Choosing operators to bound an electron attachment energy: 5 electrons in 6 orbitals of the radical [B]=CC

The radical C₂H₄B (SMILES [B]=CC, with its heavy atoms numbered from the left). Its heavy atoms lie in the xy plane. Bond lengths in Å: B–C2 1.38. We keep 5 electrons in 6 atom-centred combinations of ROHF/cc-pVDZ orbitals of the doublet, and freeze the other 16. They are 1 = sp(B→C2), 2 = sp(C2→B), 3 = pz(B), 4 = pz(C2), 5 = sp(B), 6 = p(B).

Let a_p and b_p remove an up and a down electron from orbital p, and E_pq = a_p†a_q + b_p†b_q. Then H = Σ h_pq E_pq + ½ Σ (pq|rs) (E_pq E_rs − δ_qr E_ps) is defined by these rounded integrals, with h_pq = h_qp and (pq|rs) = (qp|rs) = (rs|pq). Any others are set to zero. That can drop small repulsion integrals, apart from their mean field, which we add to h. With that and the rounding, this H is only a model of the active space. Energies are in millihartree.
h11 = −1977, h22 = −2245, h33 = −1792, h44 = −1895, h55 = −1771, h66 = −1783, h12 = −589, h15 = −69, h16 = −7, h25 = 171, h26 = 10, h34 = −119, h56 = 3
(11|11) = 629, (11|22) = 507, (11|33) = 494, (11|44) = 389, (11|55) = 422, (11|66) = 491, (22|22) = 863, (22|33) = 372, (22|44) = 627, (22|55) = 309, (22|66) = 375, (33|33) = 481, (33|44) = 313, (33|55) = 439, (33|66) = 433, (44|44) = 614, (44|55) = 251, (44|66) = 309, (55|55) = 565, (55|66) = 447, (66|66) = 484
(12|12) = 16, (13|13) = 83, (14|14) = 5, (15|15) = 13, (16|16) = 75, (23|23) = 3, (24|24) = 75, (25|25) = 19, (26|26) = 2, (34|34) = 7, (35|35) = 48, (36|36) = 24, (45|45) = 2, (46|46) = 2, (56|56) = 53
(11|12) = 34, (11|15) = −24, (11|25) = −26, (22|12) = −2, (22|15) = −24, (22|16) = −3, (22|25) = −79, (22|26) = 2, (22|34) = −8, (33|12) = 15, (33|16) = −2, (33|25) = 2, (33|34) = −6, (44|12) = −11, (44|15) = −9, (44|16) = −4, (44|25) = −51, (44|34) = −13, (55|12) = 3, (55|15) = −13, (55|25) = 39, (55|34) = −17, (66|12) = 12, (66|16) = −3, (66|25) = 3, (66|34) = −8
(12|15) = −5, (12|25) = −4, (12|34) = 6, (13|14) = 11, (13|23) = 7, (13|24) = 26, (13|35) = 36, (13|45) = −9, (14|23) = 3, (14|24) = 5, (14|35) = 2, (16|26) = 2, (16|56) = 37, (23|24) = 4, (23|35) = 4, (23|45) = −2, (24|35) = 4, (24|45) = −8, (25|34) = −3, (26|56) = 3, (35|45) = −8

Let E₁ be the lowest energy of this finite-basis H for 5 electrons with total spin 1/2 (sector 1), and E₂ that for 6 electrons with total spin 1 (sector 2), in the same orbitals. To bound E₂ − E₁ we need both energies from both sides. ⟨H⟩ is linear in the moments γ_pq = ⟨E_pq⟩ and Γ(pq|rs) = ⟨E_pq E_rs⟩ − δ_qr γ_ps, the spin-free one- and two-electron reduced density matrices (RDMs). As H is real, we can take the state to be real, with γ_pq = γ_qp and Γ(pq|rs) = Γ(rs|pq) = Γ(qp|sr). Minimizing ⟨H⟩ over all values of the moments that meet a chosen set of necessary conditions is a semidefinite program, and gives a lower bound (the variational 2-RDM method, or bootstrap).

Our operators are the excitations E_pq, the triplet excitations M_pq = √6 b_p†a_q, the singlet pairs S_pq = b_q a_p + b_p a_q, the triplet pairs T_pq = √6 a_q a_p, the hole pairs S† and T†, and c_p = √2 a_p and c†. The square roots only clear fractions. Averaging a state over all directions of its spin leaves γ and Γ unchanged, so we always do so, for trial states too. Then γ and Γ determine the averages of our operators' products. Normal ordering gives
⟨E_pq†E_rs⟩ = δ_pr γ_qs + Γ(qp|rs)
⟨M_pq†M_rs⟩ = 3δ_pr γ_qs − Γ(qp|rs) − 2Γ(qs|rp)
⟨S_pq†S_rs⟩ = Γ(pr|qs) + Γ(ps|qr)
⟨T_pq†T_rs⟩ = Γ(pr|qs) − Γ(ps|qr)
For holes, add 2δ_pq w_rs + 2δ_rs w_pq − δ_ps w_rq − δ_rq w_ps to each Γ(pq|rs), where w = δ − γ.

The N-representability conditions that we impose are:
- Sum rules, two for the number of electrons and one for the total spin: in sector 1, Σ γ_pp = 5, Σ_r Γ(pq|rr) = 4γ_pq and Σ Γ(pq|qp) = −4, and in sector 2, Σ γ_pp = 6, Σ_r Γ(pq|rr) = 5γ_pq and Σ Γ(pq|qp) = −10.
- Box bounds: 0 ≤ γ_pp ≤ 2, 0 ≤ Γ(pp|qq) ≤ 4, and any other γ is within ±1 and Γ within ±2.
- ⟨A†A⟩ ≥ 0 for each single operator A above.
- The square O†O has ⟨O†O⟩ ≥ 0 for every real combination O of the operators in a chosen basis, so that their moment matrix ⟨A†B⟩ is positive semidefinite. It has a block for each type of operator, and the constant 1 counts as type E. Complete blocks give the P (S, T), Q (S†, T†) and G (E, M) conditions.

This H is small enough to diagonalize, so we do that first. To make a trial state for each sector, we take the main kets of its exact lowest state, and optimize and round their amplitudes. Each trial state, which we don't normalize, gives an upper bound. In its kets, pq creates the singlet pair a_p†b_q† + a_q†b_p†, pp creates a_p†b_p†, and a lone p creates a_p†.
ψ₁ = 50|12 34 5⟩ + 50|22 34 5⟩ + 37|11 34 5⟩ + 37|12 44 5⟩ + 34|11 44 5⟩ + 34|22 33 5⟩ + 32|22 44 5⟩ + 27|12 33 5⟩ + 17|11 33 5⟩ − 9|11 34 2⟩ + 9|22 34 1⟩ + 8|22 33 1⟩ − 7|11 33 2⟩ + 7|12 35 4⟩ + 7|22 35 4⟩ − 6|11 44 2⟩ − 6|44 55 2⟩ + 5|11 35 4⟩ + 4|13 24 5⟩ + 4|22 44 1⟩ − 4|44 55 1⟩ − 3|34 55 2⟩ + 3|34 66 2⟩ + 3|44 66 2⟩ − 2|11 22 5⟩ + 2|25 44 1⟩ + 2|34 66 1⟩ − 2|34 66 5⟩ + 2|44 66 1⟩ + |13 22 4⟩ + |13 55 4⟩ + |25 34 1⟩
Its energy is U₁ ≈ −6966.190, and its correlation energy, counted from the determinant of its most occupied natural orbitals, is 47. The orbitals hold 0.89, 1.13, 0.92, 1.08, 0.98 and 0.00 electrons.

ψ₂ = 50|22 34 5 6⟩ + 43|12 34 5 6⟩ + 43|12 44 5 6⟩ + 39|22 44 5 6⟩ + 37|11 44 5 6⟩ + 32|11 34 5 6⟩ + 27|22 33 5 6⟩ + 20|12 33 5 6⟩ + 12|11 33 5 6⟩ + 10|22 34 1 6⟩ + 10|22 35 4 6⟩ − 9|11 34 2 6⟩ − 8|11 44 2 6⟩ + 7|22 33 1 6⟩ − 7|44 55 2 6⟩ − 6|11 33 2 6⟩ + 6|11 35 4 6⟩ + 6|22 44 1 6⟩ + 5|12 35 4 6⟩ − 4|14 26 3 5⟩ − 4|22 56 3 4⟩ − 4|44 55 1 6⟩ + 3|24 36 1 5⟩ − 2|11 56 3 4⟩ + 2|13 22 4 6⟩ + 2|33 44 2 6⟩ − 2|34 55 2 6⟩ − 2|34 56 1 2⟩ − 2|44 56 1 2⟩ − |22 34 1 5⟩
Its energy is U₂ ≈ −6828.910, and its correlation energy, counted from the determinant of its most occupied natural orbitals, is 43. The orbitals hold 0.86, 1.16, 0.77, 1.23, 0.98 and 1.00 electrons. We also solve each sector with complete blocks beforehand, and use those bounds and the exact energies to decide when to stop.

Each sector's gap is its U minus its lower bound, a gain is a rise of that bound, and the window on E₂ − E₁ is the sum of the two gaps. We use one basis for both sectors. We start from 61 operators, and add 8 by a quick search in sector 1 that, after each solve, takes the candidate with the highest estimated gain per operator. That gives this basis:
Complete blocks: c, c†
Block E: 1, E11, E12, E15, E21, E22, E33, E34, E43, E44, E52, E55, E56, E65, E66
Block M: M11, M12, M21, M22, M25, M33, M34, M43, M44, M51, M55, M56, M65, M66
Block S: S11, S12, S15, S22, S33, S34, S44, S55, S56, S66
Block S†: S11†, S12†, S22†, S25†, S33†, S34†, S44†, S55†, S56†, S66†
Block T: T12, T15, T25, T34, T56
Block T†: T12†, T34†, T56†
The bounds are then −7169.2 and −7104.4.

At each step we look for single operators or groups of up to three that would rule out either sector's minimizer, and shortlist them by cheap estimates that use the trial states. We try each candidate by solving both sectors again, and keep the one that narrows the window most per operator. Those that we show or work through are picked afterwards: the winner, the best for each sector alone, and a sample that favours the better ones. We give each with the lowest eigenvalue that its block would have at each sector's minimizer. It can gain only where that is negative. Choices are made before rounding, and ties or very near ties are broken arbitrarily. Gains, losses and computed bounds follow from the rounded gaps, so a very small gain or loss shows as zero. Moments, matrix entries, weights and other diagnostics are each rounded from unrounded values, so they can disagree in the last digits, or show as zero when small. Numbers are computed in floating point unless they are called proved. Proved bounds are rounded outwards, and their differences come from the printed numbers. By the minimizer we mean the optimal moments, taken near their analytic centre if they aren't unique.

The dual solution is a certificate: it writes ⟨H⟩ as the bound plus nonnegative terms, such as weighted squares. A term's slack is its value in ψ, so the slacks add up to the gap and show where the bound, or ψ, falls short. In a tight certificate, an operator's square can therefore have a large weight only if the operator nearly annihilates ψ. A certificate's split into squares isn't unique, so squares that we quote in different places can come from different splits.

Step 1. The gaps are 203.0 and 275.5. We try 22 candidates, and show 8.
Sector 1. Terms with most slack, taking at most one from each block: the square of M51 + 0.87 M11 − 0.83 M33 − 0.72 M66 + … with weight 24 has 71; the square of E22 + 0.71 E44 − 0.43 E55 − 1.59 + … with weight 164 has 33; the square of S33 + 0.95 S15 + 0.79 S11 + 0.71 S66 + … with weight 22 has 15.
The minimizer in sector 1 has Γ(13|35) = −0.93 (−0.07 in ψ₁; coefficient 72 in ⟨H⟩, counting every term with this moment) and Γ(14|35) = −0.47 (−0.07 in ψ₁; coefficient 4 in ⟨H⟩). For A = M43, B = M15 and C = M33,
⟨A†A⟩ = 3γ33 − 2Γ(33|44) − Γ(34|43) = 0.90
⟨A†B⟩ = −2Γ(14|35) − Γ(15|34) = 1.02, ⟨B†B⟩ = 3γ55 − 2Γ(11|55) − Γ(15|51) = 1.53
⟨A†C⟩ = −3Γ(33|34) = −1.22, ⟨B†C⟩ = −2Γ(13|35) − Γ(15|33) = 1.47, ⟨C†C⟩ = 3γ33 − 3Γ(33|33) = 1.85
So O = A − 0.9B + 0.9C has ⟨O†O⟩ = −2.8, against 1.5 in ψ₁.
add | eigenvalue in sector 1 | in sector 2 | gain in sector 1 | in sector 2
E13, E42, E53 | −0.79 | −0.75 | 24.4 | 27.5
E13, E53 | −0.67 | −0.60 | 21.6 | 23.3
E16 | −3.6 | −3.7 | 21.3 | 48.7
E25 | −0.55 | −0.65 | 29.8 | 25.6
E61 | −3.2 | −3.6 | 17.5 | 22.8
M15 | −2.2 | −1.5 | 73.3 | 62.2
S26 | −4.1 | −4.0 | 8.1 | 6.9
S15† | −0.85 | −0.88 | 24.0 | 43.3
We keep M15, which moves an electron from sp(B) to sp(B→C2) and flips its spin. The operator M15 + 1.1 M25 puts an electron into the bonding combination of sp(B→C2) and sp(C2→B), φ1 + 1.1φ2 (where φ_p is orbital p), which already holds 1.98 electrons. So its square averages to only 0.065 in ψ₁, against 1.6 for M15 alone. The new certificate in sector 1 has M15 in the square of M15 + 0.95 M25 + 0.95 M12 − 0.35 M33 + …, with weight 25, and its cross terms with M15 supply 34 of the coefficient 72 of Γ(13|35) in ⟨H⟩.

Step 2. The gaps are 129.7 and 213.3. We try 20 candidates, and show 7.
Sector 2. Slack in each block or other part of the certificate, leaving out any that rounds to zero: box bounds 28, single operators 14, E 37, M 100, S 13, S† 13, T 4, T† 1, c 3.
Sector 2. Terms with most slack: the square of M51 + 0.93 M11 − 0.72 M66 + 0.67 M21 + … with weight 22 has 68; the square of E44 + 0.91 E22 − 0.71 E21 − 1.08 + … with weight 92 has 29.
The minimizer in sector 1 has Γ(11|16) = −2 (0.00 in ψ₁; coefficient 0 in ⟨H⟩) and Γ(16|44) = 2 (0.00 in ψ₁; coefficient −8 in ⟨H⟩). For A = E16, B = E11 and C = E44,
⟨A†A⟩ = γ66 + Γ(16|61) = 0.03
⟨A†B⟩ = γ16 + Γ(11|16) = −1.87, ⟨B†B⟩ = γ11 + Γ(11|11) = 1.26
⟨A†C⟩ = Γ(16|44) = 2, ⟨B†C⟩ = Γ(11|44) = 0.99, ⟨C†C⟩ = γ44 + Γ(44|44) = 1.39
So O = A + 0.7B − 0.7C has ⟨O†O⟩ = −5.1, against 0.36 in ψ₁.
add | eigenvalue 1 | eigenvalue 2 | gain 1 | gain 2
E16 | −3.6 | −3.7 | 21.8 | 50.0
E51 | −0.36 | −0.48 | 21.8 | 24.0
E61 | −3.3 | −3.7 | 17.7 | 23.9
M31, M32, M36 | −4.0 | −3.6 | 1.8 | 0.8
M52 | −1.0 | −1.4 | 15.2 | 21.0
M62 | −4.4 | −4.8 | 5.5 | 5.6
S26† | −3.6 | −3.6 | 6.8 | 11.8
We keep E16, which moves an electron from p(B) to sp(B→C2).

Step 3. The gaps are 107.9 and 163.3. We try 22 candidates, and show 6.
The minimizer in sector 2 has Γ(15|43) = −0.18 (0.10 in ψ₂; coefficient 0 in ⟨H⟩) and Γ(34|55) = 1.29 (0.89 in ψ₂; coefficient −34 in ⟨H⟩). For A = E51, B = E43, C = E52 and D = E55,
⟨A†A⟩ = γ11 + Γ(15|51) = 0.18
⟨A†B⟩ = Γ(15|43) = −0.18, ⟨B†B⟩ = γ33 + Γ(34|43) = 1.20
⟨A†C⟩ = γ12 + Γ(15|52) = 0.13, ⟨B†C⟩ = Γ(25|43) = 0.22, ⟨C†C⟩ = γ22 + Γ(25|52) = 0.33
⟨A†D⟩ = γ15 + Γ(15|55) = 0.53, ⟨B†D⟩ = Γ(34|55) = 1.29, ⟨C†D⟩ = γ25 + Γ(25|55) = −0.30, ⟨D†D⟩ = γ55 + Γ(55|55) = 2.54
So O = A + 0.7B − 0.7C − 0.6D has ⟨O†O⟩ = −0.78, against 0.30 in ψ₂.
add | eigenvalue 1 | eigenvalue 2 | gain 1 | gain 2
E13, E24, E35 | −0.37 | −0.40 | 8.0 | 13.5
E24, E35, E54 | −0.16 | −0.49 | 0.6 | 6.5
E25 | −0.48 | −0.46 | 18.7 | 13.1
E51 | −0.32 | −0.45 | 20.5 | 20.6
M52 | −1.0 | −1.4 | 14.1 | 12.9
S26† | −3.6 | −3.6 | 8.0 | 7.8
We keep E51, which moves an electron from sp(B→C2) to sp(B). The operator E51 − 0.9 E52 takes an electron from the antibonding combination of sp(B→C2) and sp(C2→B), φ1 − 0.9φ2, which holds only 0.04 electrons. So its square averages to only 0.058 in ψ₂, against 0.47 for E51 alone. The new certificate in sector 2 has E51 in the square of E22 + 0.85 E51 − 0.57 E52 − 1.29 + …, with weight 80.

Step 4. The gaps are 87.4 and 142.7. We try 21 candidates, and show 8.
Sector 2. Terms with most slack: the square of M21 + 0.83 M33 − 0.54 M34 − 0.53 M55 + … with weight 15 has 30; the square of E44 + 0.82 E22 − 0.45 E52 − 1.6 + … with weight 107 has 15; the square of S33 + 0.96 S15 + 0.87 S66 + 0.42 S11 + … with weight 19 has 13.
The minimizer in sector 1 has Γ(14|54) = −0.23 (0.00 in ψ₁; coefficient 0 in ⟨H⟩) and Γ(14|53) = −0.51 (0.00 in ψ₁; coefficient 4 in ⟨H⟩). For A = S15†, B = S44† and C = S34†,
⟨A†A⟩ = 2 − γ11 − γ55 + Γ(11|55) + Γ(15|51) = 0.53
⟨A†B⟩ = 2Γ(14|54) = −0.45, ⟨B†B⟩ = 4 − 4γ44 + 2Γ(44|44) = 0.63
⟨A†C⟩ = Γ(13|54) + Γ(14|53) = −0.62, ⟨B†C⟩ = −2γ34 + 2Γ(34|44) = −0.80, ⟨C†C⟩ = 2 − γ33 − γ44 + Γ(33|44) + Γ(34|43) = 1.18
So O = A + B + 0.8C has ⟨O†O⟩ = −1.3, against 0.63 in ψ₁.
add | eigenvalue 1 | eigenvalue 2 | gain 1 | gain 2
E31, E42, E53 | −0.41 | −0.62 | 6.4 | 14.6
E61 | −0.076 | −0.24 | 0.9 | 4.9
E62 | −1.6 | −1.8 | 6.7 | 6.7
M16 | −1.1 | −1.3 | 1.1 | 0.2
M26 | −6.0 | −5.6 | 8.9 | 6.9
S25 | −0.75 | −0.35 | 6.4 | 4.0
S26 | −3.8 | −3.8 | 8.7 | 9.1
S15† | −0.88 | −0.80 | 17.7 | 21.3
We keep S15†, which puts a singlet pair into sp(B→C2) and sp(B). The operator S15† + 1.2 S25† puts an electron into the bonding combination of sp(B→C2) and sp(C2→B), φ1 + 1.2φ2, which already holds 1.98 electrons. So its square averages to only 0.017 in ψ₂, against 0.59 for S15† alone. The new certificate in sector 2 has S15† in the square of S15† + 0.67 S25† + 0.41 S11† + 0.32 S55† + …, with weight 42, and its cross terms with S15† supply −124 of the coefficient −138 of γ15 in ⟨H⟩.

Step 5. The gaps are 69.7 and 121.4. We try 22 candidates, and show 8.
The minimizer in sector 1 has Γ(24|45) = 0.29 (0.01 in ψ₁; coefficient −16 in ⟨H⟩) and Γ(14|45) = −0.26 (−0.06 in ψ₁; coefficient 0 in ⟨H⟩). For A = M51, B = M52 and C = M44,
⟨A†A⟩ = 3γ11 − 2Γ(11|55) − Γ(15|51) = 1.22
⟨A†B⟩ = 3γ12 − 2Γ(12|55) − Γ(15|52) = 1.44, ⟨B†B⟩ = 3γ22 − 2Γ(22|55) − Γ(25|52) = 1.50
⟨A†C⟩ = −2Γ(14|45) − Γ(15|44) = 0.29, ⟨B†C⟩ = −2Γ(24|45) − Γ(25|44) = −0.69, ⟨C†C⟩ = 3γ44 − 3Γ(44|44) = 2.08
So O = A − B − 0.4C has ⟨O†O⟩ = −0.61, against 0.53 in ψ₁.
add | eigenvalue 1 | eigenvalue 2 | gain 1 | gain 2
E13, E42, E53 | −0.18 | −0.43 | 1.4 | 11.8
E25 | −0.30 | −0.20 | 5.7 | 4.9
E26 | −2.1 | −2.1 | 9.7 | 13.0
M52 | −0.90 | −0.74 | 16.8 | 7.1
S16 | −0.48 | −0.58 | 3.4 | 2.6
S26 | −3.8 | −3.8 | 8.8 | 8.8
T16 | −0.56 | −0.16 | 1.0 | 0.0
T15† | 0.016 | −0.29 | 0.0 | 6.4
We keep M52, which moves an electron from sp(C2→B) to sp(B) and flips its spin. The operator M52 − 1.1 M51 takes an electron from the antibonding combination of sp(C2→B) and sp(B→C2), φ2 − 1.1φ1, which holds only 0.03 electrons. So its square averages to only 0.17 in ψ₁, against 1.7 for M52 alone. The new certificate in sector 1 has M52 in the square of M51 − 0.81 M52 + 0.72 M22 − 0.17 M44 + …, with weight 26, and its cross terms with M52 supply −14 of the coefficient −16 of Γ(24|45) in ⟨H⟩.

Step 6. The gaps are 52.9 and 114.3. We try 22 candidates, and show 10.
Sector 1. Slack by part: box bounds 8, E 9, M 19, S 7, S† 4, T 6.
Sector 1. Terms with most slack: the square of M33 − 0.86 M11 − 0.83 M34 − 0.8 M21 + … with weight 21 has 11; 4.0(2 + Γ(22|26)) has 8.
Sector 1. The off-diagonal moments that lower the minimizer's energy most, relative to ψ₁, are Γ(25|44) = 0.08 (−0.05 in ψ₁; coefficient −102 in ⟨H⟩), Γ(24|42) = −0.74 (−0.62 in ψ₁; coefficient 75 in ⟨H⟩) and Γ(22|26) = −2 (0.00 in ψ₁; coefficient 4 in ⟨H⟩).
The minimizer in sector 2 has Γ(22|26) = −2 (0.00 in ψ₂; coefficient 4 in ⟨H⟩), γ22 = 1.16, γ26 = 0.08, γ66 = 0.43, Γ(22|22) = 0.59 and Γ(26|62) = −0.35. For O = E26 + 0.7 E22,
⟨O†O⟩ = [γ66 + Γ(26|62)] + 0.49[γ22 + Γ(22|22)] + 1.4[γ26 + Γ(22|26)] = 0.08 + 0.86 − 2.69 = −1.75, against 1.3 in ψ₂.
add | eigenvalue 1 | eigenvalue 2 | gain 1 | gain 2
E26 | −2.1 | −2.1 | 7.8 | 11.2
E53, E54 | −0.14 | −0.081 | 1.2 | 0.6
E62 | −1.6 | −1.8 | 5.8 | 6.4
M16 | −1.0 | −1.0 | 0.2 | 0.1
M26 | −6.0 | −5.7 | 8.1 | 7.0
S16 | −0.44 | −0.53 | 0.4 | 1.4
S25 | −0.47 | −0.35 | 2.4 | 6.5
S26 | −3.8 | −3.8 | 8.5 | 8.7
T24†, T35†, T45† | −0.17 | 0 | 0.5 | 0.0
T25† | −0.026 | −0.41 | 0.2 | 7.2
We keep E26, which moves an electron from p(B) to sp(C2→B). The operator E26 + 0.9 E16 puts an electron into the bonding combination of sp(C2→B) and sp(B→C2), φ2 + 0.9φ1, which already holds 1.98 electrons. So its square averages to only 0.013 in ψ₂, against 0.45 for E26 alone. The new certificate in sector 2 has E26 in the square of E16 + 0.97 E26 + 0.34 E56 + 0.1 E22 + …, with weight 20, and its cross terms with E26 supply all of the coefficient 4 of Γ(22|26) in ⟨H⟩.

Step 7. The gaps are 45.1 and 103.1. We try 24 candidates, and show 8.
The minimizer in sector 2 has Γ(12|55) = 1.49 (0.95 in ψ₂; coefficient 6 in ⟨H⟩), Γ(16|56) = −0.18 (0.00 in ψ₂; coefficient 74 in ⟨H⟩), Γ(15|51) = −0.66 (−0.40 in ψ₂; coefficient 13 in ⟨H⟩), Γ(11|55) = 1.32, Γ(15|52) = −0.80, Γ(22|55) = 1.78, Γ(25|52) = −0.89, Γ(26|56) = 0.08 and Γ(66|66) = 0.11. For O = S15 + S66 − 0.7 S25,
⟨O†O⟩ = [Γ(11|55) + Γ(15|51)] + 2Γ(66|66) + 0.49[Γ(22|55) + Γ(25|52)] + 4Γ(16|56) − 1.4[Γ(12|55) + Γ(15|52)] − 2.8Γ(26|56) = 0.66 + 0.22 + 0.44 − 0.72 − 0.97 − 0.22 = −0.59, against 0.031 in ψ₂.
add | eigenvalue 1 | eigenvalue 2 | gain 1 | gain 2
E25 | −0.29 | −0.20 | 2.7 | 5.5
E61, E62 | −0.28 | −0.58 | 1.2 | 10.0
M61 | −0.094 | −0.40 | 0.6 | 1.0
S16 | −0.27 | −0.39 | 1.0 | 2.6
S25 | −0.47 | −0.32 | 2.4 | 6.2
S14†, S24†, S45† | −0.10 | −0.13 | 3.0 | 5.5
T15†, T25† | −0.27 | −0.76 | 2.6 | 9.6
T25† | −0.023 | −0.39 | 0.3 | 6.6
We keep S25, which takes a singlet pair from sp(C2→B) and sp(B). To see why S15 and S25 go together, note that S15|12 34 5 6⟩ = S25|22 34 5 6⟩ and S15|34 56 1 2⟩ = −S25|22 34 5 6⟩. In ψ₂, |12 34 5 6⟩, |34 56 1 2⟩ and |22 34 5 6⟩ have amplitudes 43, −2 and 50, so they cancel in S15 − 0.9 S25. Its square averages to 0.014 in ψ₂, against 0.43 for S15 alone. The new certificate in sector 2 has S25 in the square of S25 − 0.97 S11 − 0.84 S15 + 0.2 S55 + …, with weight 25, and its cross terms with S25 supply 20 of the coefficient 78 of Γ(25|55) in ⟨H⟩.

Step 8. The gaps are 42.7 and 96.9. We try 23 candidates, and show 6.
Sector 2. Terms with most slack: the square of M33 + 0.53 M44 − 0.47 M22 − 0.4 M55 + … with weight 23 has 22; the square of E22 + 0.79 E44 − 0.43 E21 − 1.84 + … with weight 181 has 9.
Sector 2. Off the diagonal, the energy is lowered most by γ25 = −0.15 (−0.06 in ψ₂; coefficient 342 in ⟨H⟩), Γ(34|55) = 1.42 (0.89 in ψ₂; coefficient −34 in ⟨H⟩), Γ(12|66) = 0.35 (0.96 in ψ₂; coefficient 24 in ⟨H⟩) and Γ(13|31) = −0.51 (−0.35 in ψ₂; coefficient 83 in ⟨H⟩).
The minimizer in sector 1 has Γ(12|62) = 0.15 (0.00 in ψ₁; coefficient 0 in ⟨H⟩) and Γ(12|61) = −0.09 (0.00 in ψ₁; coefficient 0 in ⟨H⟩). For A = M26, B = M12 and C = M11,
⟨A†A⟩ = 3γ66 − 2Γ(22|66) − Γ(26|62) = 0.04
⟨A†B⟩ = −3Γ(12|62) = −0.44, ⟨B†B⟩ = 3γ22 − 2Γ(11|22) − Γ(12|21) = 1.71
⟨A†C⟩ = −Γ(11|26) − 2Γ(12|61) = 0.06, ⟨B†C⟩ = 3γ12 − 3Γ(11|12) = 1.61, ⟨C†C⟩ = 3γ11 − 3Γ(11|11) = 1.66
So O = A + 0.7B − 0.6C has ⟨O†O⟩ = −0.56, against 0.076 in ψ₁.
add | eigenvalue 1 | eigenvalue 2 | gain 1 | gain 2
E25 | −0.30 | −0.19 | 2.5 | 3.9
M16 | −0.46 | −0.78 | 0.9 | 1.6
M26 | −0.42 | −0.10 | 0.7 | 0.2
T26 | −0.20 | −0.26 | 0.8 | 1.3
T15†, T25† | −0.23 | −0.72 | 2.0 | 9.1
T25† | −0.0081 | −0.35 | 0.0 | 6.0
We keep E25, which moves an electron from sp(B) to sp(C2→B). The new certificate in sector 2 has E25 in the square of E22 + 0.75 E11 + 0.71 E44 − 0.23 E25 − 2.61 + …, with weight 128, and its cross terms with E25 supply −41 of the coefficient −102 of Γ(25|44) in ⟨H⟩.

Step 9. The gaps are 40.2 and 93.0. We try 23 candidates, and show 9.
Sector 2. Slack by part: single operators 11, E 15, M 51, S 3, S† 5, T 6, T† 2.
The minimizer in sector 2 has γ55 = 1.53 (0.98 in ψ₂) and Γ(13|54) = 0.34 (0.00 in ψ₂; coefficient −18 in ⟨H⟩). For A = T34† and B = T15†,
⟨A†A⟩ = 6 − 3γ33 − 3γ44 + Γ(33|44) − Γ(34|43) = 0.20
⟨A†B⟩ = Γ(13|54) − Γ(14|53) = 0.58, ⟨B†B⟩ = 6 − 3γ11 − 3γ55 + Γ(11|55) − Γ(15|51) = 0.79
So O = A − 0.6B has ⟨O†O⟩ = −0.21, against 0.64 in ψ₂.
add | eigenvalue 1 | eigenvalue 2 | gain 1 | gain 2
E42, E53 | 0 | −0.20 | 0.0 | 4.3
E61 | −0.072 | −0.17 | 0.8 | 3.7
S26 | −0.30 | −0.52 | 1.0 | 1.4
S16† | −0.11 | −0.24 | 0.4 | 3.3
T16 | −0.19 | −0.020 | 0.7 | 0.1
T15† | 0.029 | −0.21 | 0.0 | 4.3
T15†, T25† | −0.24 | −0.73 | 2.8 | 9.3
T25† | 0.0019 | −0.36 | 0.0 | 5.9
T26† | 0.028 | −0.033 | 0.0 | 0.0
We keep T15† and T25†.

Step 10. The gaps are 37.4 and 83.7. We try 21 candidates, and show 7.
Sector 1. Terms with most slack: the square of M33 − 0.86 M34 − 0.74 M11 − 0.66 M21 + … with weight 25 has 10; the square of E22 − 0.48 E21 + 0.48 E44 − 1.36 + … with weight 365 has 5; the square of S66 + 0.91 S33 + 0.55 S11 + 0.45 S15 + … with weight 31 has 3.6.
Sector 1. Off the diagonal, the energy is lowered most by Γ(24|42) = −0.74 (−0.62 in ψ₁; coefficient 75 in ⟨H⟩), Γ(13|31) = −0.51 (−0.43 in ψ₁; coefficient 83 in ⟨H⟩), Γ(13|35) = −0.16 (−0.07 in ψ₁; coefficient 72 in ⟨H⟩) and γ25 = −0.076 (−0.061 in ψ₁; coefficient 342 in ⟨H⟩).
The minimizer in sector 2 has Γ(12|16) = 0.28 (0.00 in ψ₂; coefficient 0 in ⟨H⟩), Γ(11|16) = −0.156 (0.00 in ψ₂; coefficient 0 in ⟨H⟩), γ11 = 0.862, γ12 = 0.916, γ22 = 1.17, Γ(11|11) = 0.31, Γ(11|12) = 0.386, Γ(12|21) = 0.46 and Γ(16|61) = −0.31. For O = E11 − 0.9 E12 + 0.7 E61,
⟨O†O⟩ = [γ11 + Γ(11|11)] + 0.81[γ22 + Γ(12|21)] + 0.49[γ11 + Γ(16|61)] − 1.8[γ12 + Γ(11|12)] + 1.4Γ(11|16) − 1.26Γ(12|16) = 1.172 + 1.320 + 0.270 − 2.344 − 0.218 − 0.353 = −0.153, against 0.26 in ψ₂.
add | eigenvalue 1 | eigenvalue 2 | gain 1 | gain 2
E13, E45, E53 | 0 | −0.12 | 0.0 | 2.9
E61 | −0.077 | −0.19 | 0.8 | 3.7
E61, E62 | −0.31 | −0.58 | 1.4 | 9.2
S13†, S14†, S24† | −0.091 | −0.10 | 2.8 | 4.2
S14†, S24† | −0.081 | −0.091 | 2.6 | 3.5
S16† | −0.11 | −0.25 | 0.3 | 3.2
T26† | −0.00058 | −0.028 | 0.0 | 0.0
We keep E61 and E62. Note that E61|12 34 5 6⟩ = E62|22 34 5 6⟩ and E61|34 56 1 2⟩ = E62|22 34 5 6⟩. In ψ₂, |12 34 5 6⟩, |34 56 1 2⟩ and |22 34 5 6⟩ have amplitudes 43, −2 and 50, so they cancel in E61 − 0.82 E62. Its square averages to 0.013 in ψ₂, against 0.39 for E61 alone. The new certificate in sector 2 has E62 in the square of E56 + 0.94 E61 + 0.84 E16 − 0.6 E62 + …, with weight 50.

Step 11. The gaps are 36.0 and 74.5. We try 19 candidates, and show 7.
Sector 1. Slack by part: E 6.6, M 17.4, S 5.5, S† 3.1, T 2.9, T† 0.5.
The minimizer in sector 2 has Γ(34|55) = 1.36 (0.89 in ψ₂; coefficient −34 in ⟨H⟩), Γ(35|53) = −0.79 (−0.50 in ψ₂; coefficient 48 in ⟨H⟩), Γ(45|54) = −1.03 (−0.46 in ψ₂; coefficient 2 in ⟨H⟩), Γ(33|55) = 1.06, Γ(35|54) = −0.61 and Γ(44|55) = 1.81. For O = S35 − 0.7 S45,
⟨O†O⟩ = [Γ(33|55) + Γ(35|53)] + 0.49[Γ(44|55) + Γ(45|54)] − 1.4[Γ(34|55) + Γ(35|54)] = 0.27 + 0.38 − 1.05 = −0.40, against 0.042 in ψ₂.
add | eigenvalue 1 | eigenvalue 2 | gain 1 | gain 2
E13, E53 | 0 | −0.11 | 0.0 | 2.7
E13, E53, E54 | −0.16 | −0.18 | 1.7 | 5.4
S35, S45 | −0.15 | −0.27 | 1.4 | 4.3
S14†, S24† | −0.079 | −0.083 | 2.4 | 2.7
S14†, S24†, S35† | −0.087 | −0.14 | 2.8 | 4.2
S36†, S46† | 0 | −0.24 | 0.0 | 2.4
T16† | −0.00037 | −0.000001 | 0.0 | 0.0
We keep S35 and S45. The new certificate in sector 2 has S45 in the square of S35 − 0.59 S45, with weight 20, and its cross terms with S45 supply −23 of the coefficient −34 of Γ(34|55) in ⟨H⟩.

Step 12. The gaps are 34.6 and 70.2. We try 24 candidates, and show 9.
The minimizer in sector 1 has Γ(24|42) = −0.73 (−0.62 in ψ₁; coefficient 75 in ⟨H⟩) and Γ(22|44) = 1.10 (1.16 in ψ₁). For A = S24† and B = S14†,
⟨A†A⟩ = 2 − γ22 − γ44 + Γ(22|44) + Γ(24|42) = 0.19
⟨A†B⟩ = −γ12 + Γ(12|44) + Γ(14|42) = −0.46, ⟨B†B⟩ = 2 − γ11 − γ44 + Γ(11|44) + Γ(14|41) = 0.70
So O = A + 0.6B has ⟨O†O⟩ = −0.11, against 0.018 in ψ₁.
add | eigenvalue 1 | eigenvalue 2 | gain 1 | gain 2
E13, E24, E53 | −0.093 | −0.13 | 1.8 | 4.5
S13 | −0.019 | −0.028 | 0.3 | 0.6
S36, S46 | −0.023 | −0.20 | 0.2 | 3.3
S13†, S35†, S45† | 0 | −0.24 | 0.0 | 7.7
S14†, S24† | −0.076 | −0.085 | 3.4 | 3.3
S16† | −0.00031 | −0.032 | 0.0 | 0.9
S35†, S45† | 0 | −0.20 | 0.0 | 5.8
T16 | −0.018 | −0.0079 | 0.0 | 0.2
T26† | −0.00045 | −0.000001 | 0.0 | 0.0
We keep S14† and S24†. Note that S24†|12 34 5⟩ = −S14†|22 34 5⟩ and S24†|13 24 5⟩ = 2 S14†|22 34 5⟩. In ψ₁, |12 34 5⟩, |13 24 5⟩ and |22 34 5⟩ have amplitudes 50, 4 and 50, so they cancel in S24† + 0.84 S14†. Its square averages to 0.010 in ψ₁, against 0.33 for S24† alone. The new certificate in sector 1 has S14† in the square of S24† + 0.6 S14†, with weight 73.

Step 13. The gaps are 31.2 and 66.9. We try 23 candidates, and show 7.
The minimizer in sector 2 has Γ(12|34) = 0.69 (0.79 in ψ₂; coefficient 12 in ⟨H⟩) and Γ(11|34) = 0.68 (0.77 in ψ₂; coefficient 0 in ⟨H⟩). For A = S24†, B = S14† and C = S13†,
⟨A†A⟩ = 2 − γ22 − γ44 + Γ(22|44) + Γ(24|42) = 0.182
⟨A†B⟩ = −γ12 + Γ(12|44) + Γ(14|42) = −0.337, ⟨B†B⟩ = 2 − γ11 − γ44 + Γ(11|44) + Γ(14|41) = 0.626
⟨A†C⟩ = Γ(12|34) + Γ(14|32) = 0.238, ⟨B†C⟩ = −γ34 + Γ(11|34) + Γ(13|41) = −0.516, ⟨C†C⟩ = 2 − γ11 − γ33 + Γ(11|33) + Γ(13|31) = 0.47
So O = A + 0.9B + 0.5C has ⟨O†O⟩ = −0.026, against 0.076 in ψ₂.
add | eigenvalue 1 | eigenvalue 2 | gain 1 | gain 2
S13, S23 | −0.055 | −0.048 | 1.8 | 1.3
S16 | −0.016 | −0.012 | 0.4 | 0.0
S13† | −0.011 | −0.013 | 0.3 | 0.3
S13†, S23†, S35† | −0.081 | −0.14 | 1.8 | 6.1
S13†, S35†, S45† | −0.10 | −0.25 | 2.0 | 10.3
S35† | −0.0089 | −0.027 | 0.4 | 0.4
T26 | −0.0045 | −0.0079 | 0.1 | 0.2
We keep S13†, S35† and S45†. Note that S14†|12 34 5 6⟩ = −S13†|12 44 5 6⟩. These kets have amplitudes 43 and 43 in ψ₂, so they cancel in S14† + S13†. Its square averages to 0.080 in ψ₂, against 0.51 for S14† alone. The new certificate in sector 2 has S13† in the square of S35† + 0.9 S13† + 0.89 S14† + 0.56 S24† + …, with weight 20, and its cross terms with S13† supply 35 of the coefficient 72 of Γ(13|35) in ⟨H⟩.

Step 14. The gaps are 29.24 and 56.6. We try 23 candidates, and show 7.
The minimizer in sector 2 has Γ(13|31) = −0.49 (−0.35 in ψ₂; coefficient 83 in ⟨H⟩) and Γ(12|33) = 0.694 (0.728 in ψ₂; coefficient 30 in ⟨H⟩). For A = S13† and B = S23†,
⟨A†A⟩ = 2 − γ11 − γ33 + Γ(11|33) + Γ(13|31) = 0.48
⟨A†B⟩ = −γ12 + Γ(12|33) + Γ(13|32) = −0.617, ⟨B†B⟩ = 2 − γ22 − γ33 + Γ(22|33) + Γ(23|32) = 0.67
So O = A + 0.9B has ⟨O†O⟩ = −0.088, against 0.027 in ψ₂.
add | eigenvalue 1 | eigenvalue 2 | gain 1 | gain 2
M61 | −0.0036 | −0.0036 | 0.03 | 0.0
S13, S23 | −0.045 | −0.069 | 1.55 | 2.3
S13, S24 | −0.035 | −0.045 | 1.20 | 1.6
S14 | −0.0012 | −0.00027 | 0.03 | 0.0
S46 | −0.0022 | −0.035 | 0.00 | 0.1
S23† | −0.023 | −0.076 | 0.70 | 4.3
S26† | −0.00041 | −0.024 | 0.00 | 0.4
We keep S23†, which puts a singlet pair into sp(C2→B) and pz(B). Note that S23†|12 34 5 6⟩ = −S13†|22 34 5 6⟩ and S23†|14 26 3 5⟩ = S13†|22 34 5 6⟩. In ψ₂, |12 34 5 6⟩, |14 26 3 5⟩ and |22 34 5 6⟩ have amplitudes 43, −4 and 50, so they cancel in S23† + 0.94 S13†. Its square averages to 0.017 in ψ₂, against 0.59 for S23† alone. The new certificate in sector 2 has S23† in the square of S13† + 0.68 S23† + 0.23 S14† + 0.23 S35† + …, with weight 81, and its cross terms with S23† supply 26 of the coefficient 52 of Γ(13|42) in ⟨H⟩.

Step 15. The gaps are 28.54 and 52.3. We try 26 candidates, and show 9.
Sector 2. Slack by part: single operators 7, E 8, M 22, S 4, S† 9, T 2.
Sector 2. Terms with most slack: the square of M21 + 0.74 M33 + 0.73 M44 − 0.47 M66 + … with weight 24 has 16; the square of S36 with weight 24 has 7; the square of S13† + 0.58 S35† + 0.57 S23† + 0.32 S45† + … with weight 69 has 3.9.
The minimizer in sector 2 has Γ(34|66) = 0.36 (0.91 in ψ₂; coefficient −16 in ⟨H⟩) and Γ(44|66) = 0.72 (1.23 in ψ₂). For A = S46† and B = S36†,
⟨A†A⟩ = 2 − γ44 − γ66 + Γ(44|66) + Γ(46|64) = 0.27
⟨A†B⟩ = −γ34 + Γ(34|66) + Γ(36|64) = −0.69, ⟨B†B⟩ = 2 − γ33 − γ66 + Γ(33|66) + Γ(36|63) = 0.59
So O = A + 0.8B has ⟨O†O⟩ = −0.46, against 0.054 in ψ₂.
add | eigenvalue 1 | eigenvalue 2 | gain 1 | gain 2
E35, E45 | 0 | −0.059 | 0.00 | 0.3
E36, E46 | 0 | −0.19 | 0.00 | 2.4
M16, M61, M62 | −0.087 | −0.14 | 0.11 | 0.4
M61 | −0.0066 | −0.0056 | 0.06 | 0.0
S13, S23 | −0.042 | −0.068 | 1.81 | 2.4
S26 | −0.024 | −0.013 | 0.04 | 0.1
S36† | −0.00044 | −0.0078 | 0.00 | 0.0
S36†, S46† | −0.010 | −0.34 | 0.00 | 3.2
T16 | −0.032 | −0.011 | 0.11 | 0.4
We keep S13 and S23. The new certificate in sector 2 has S23 in the square of S13 − 0.58 S23 + 0.44 S35 − 0.4 S45, with weight 40.

With 22 operators added, the gaps are 26.73 and 49.9. We stop here to keep the program small. Complete blocks would leave 14.93 and 19.59.

The sum-of-squares certificate for the conditions that we chose, rounded to rational numbers and verified in exact arithmetic, proves E₁ ≥ −6992.93. These are some of its main squares:
weight | operator | slack
417 | E22 − 0.5 E21 + 0.37 E44 − 1.29 + … | 2.4
111 | T12 + 0.5 T25 − 0.34 T15 + 0.05 T34 + … | 0.9
63 | M22 − 0.67 M21 + 0.43 M12 + 0.35 M51 + … | 1.4
41 | S12† + 0.71 S11† + 0.44 S22† + 0.36 S15† + … | 1.9

The sum-of-squares certificate for the conditions that we chose, rounded to rational numbers and verified in exact arithmetic, proves E₂ ≥ −6878.9. These are some of its main squares:
weight | operator | slack
454 | E22 − 0.45 E21 + 0.4 E44 − 1.57 + … | 2
63 | M22 − 0.73 M21 + 0.33 M51 + 0.33 M12 + … | 2
43 | T12 + 0.9 T25 − 0.78 T15 − 0.09 T56 + … | 2
22 | M11 + 0.66 M21 + 0.63 M51 − 0.5 M52 + … | 4

With the trial states, we have proved −6993.0 ≤ E₁ ≤ −6966.1 and −6878.9 ≤ E₂ ≤ −6828.9, and so 87.2 ≤ E₂ − E₁ ≤ 164.1. In particular, sector 1 is the lower. This holds for this rounded H, and is not a bound for the real molecule. Our earlier diagonalization gave E₂ − E₁ ≈ 136.9.